Two bosons in a double well, in one dimension

Two bosons (ħ = m = 1) move in the continuum on the whole line, in the potential v(x) = −4 exp(−(x + 1.5)²) − 3.5 exp(−(x − 1.5)²). They have the softened dipolar repulsion w(r) = 1/(r² + 0.5625)^(3/2). E is the lowest level, and E′ the second level.

Bounds, including those on v, orbital energies and Onsager's cost, are rounded outwards (lower ones down, upper ones up). Gaps come from the printed numbers.

Cutting the line at ±8 with Neumann conditions can only lower E, and v ≥ −0.001 outside. With one or two particles out there, their repulsion dropped and the rest bounded as below, the energy is at least −2.785 − 0.001 = −2.786 or −2 × 0.001 = −0.002. So a lower bound for |x| < 8 holds on the whole line, up to −2.786.

Inside the cuts, orbitals 1 to 3 have energies of at least −2.785, −2.375, −0.914. Dropping w gives E ≥ −2 × 2.785 = −5.570.

Onsager: w is positive definite, so the two particles with countercharges 0.7 and 0.5 at −1.5 and 1.5 have energy ≥ 0, self-terms included. In place of their repulsion, v gains 0.7w(|x + 1.5|) + 0.5w(|x − 1.5|), at a cost of ½(2 + 0.7² + 0.5²)w(0) + 0.35w(3) ≤ 3.260. The new levels inside the cuts give E ≥ −2 × 1.666 − 3.260 = −6.592, worse than dropping w.

A preliminary trial state gives E ≤ −5.11. Bazley's inequality w ≥ P[P(w + c)⁻¹P]⁻¹P − c holds for any projection P and shift c > 0. If P keeps the orbital products with energy under the cutoff −5.11 + c, all others stay at or above −5.11, and a finite matrix gives the bound. For the orbitals (1,1) alone, ⟨w⟩ ≈ 1.379 would become 1/0.7948 − 0.3 ≈ 0.958 at c = 0.3. The cutoff −4.81 keeps (1,1) and (1,2), where 1/(w + 0.3) ≈ [[0.795, −0.236], [−0.236, 2.835]]. From unrounded entries and orbital energies, H becomes [[−4.580, 0.107], [0.107, −5.098]], which gives −5.120. The best trial state's main configurations in the first eight orbitals have these uncertified weights.
orbitals | energy | in that matrix's lowest state | in the best trial state
(1,2) | −2.785 − 2.375 = −5.160 | 0.9619 | 0.9605
(1,1) | −2 × 2.785 = −5.570 | 0.0381 | 0.0314
(2,2) | −2 × 2.375 = −4.750 | left out | 0.0066
(1,3) | −2.785 − 0.914 = −3.699 | left out | 0.0010
(2,3) | −2.375 − 0.914 = −3.289 | left out | 0.0003
all others | – | under 0.0005 | 0.0002

Rayleigh–Ritz with walls at ±8 gives upper bounds, and gaps are relative to w's effect, 0.458.
c | cutoff | Neumann states | lower | upper | gap | time
0.3 | −4.81 | 2 | −5.120 | −5.097 | 5.0% | 20 ms
2 | −3.11 | 6 | −5.1128 | −5.1114 | 0.31% | 20 ms
3 | −2.11 | 15 | −5.11242 | −5.11149 | 0.20% | 20 ms
5 | −0.11 | 37 | −5.112287 | −5.112200 | 0.019% | 20 ms
10 | 4.89 | 149 | −5.1122673 | −5.1122574 | 0.0022% | 40 ms
At the fixed cutoff −0.11, c = 0.25 gives −5.112784, c = 2.5 gives −5.112346, c = 5 gives −5.112287 and c = 5.5 gives only the omitted states' −0.11 − 5.5 = −5.61. Altogether −5.1122673 ≤ E ≤ −5.1122574.

The same method encloses the other states.
state | bound without w (inside the cuts) | main orbitals and weight | lower | upper | minus E
second level | −5.160 | (1,1), 92% | −4.289964 | −4.289912 | [0.8222934, 0.8223553]
third level | −4.750 | (2,2), 88% | −3.565331 | −3.565290 | [1.5469264, 1.5469773]

Other repulsions give:
w | E | E′ − E
0.1/(r² + 0.5625)^(3/2) | [−5.43406, −5.43405] | [0.28404, 0.28406]
0.25/(r² + 0.5625)^(3/2) | [−5.24668, −5.24666] | [0.12244, 0.12247]
0.5/(r² + 0.5625)^(3/2) | [−5.14541, −5.14540] | [0.26165, 0.26170]
1.5/(r² + 0.5625)^(3/2) | [−5.08628, −5.08627] | [1.30093, 1.30099]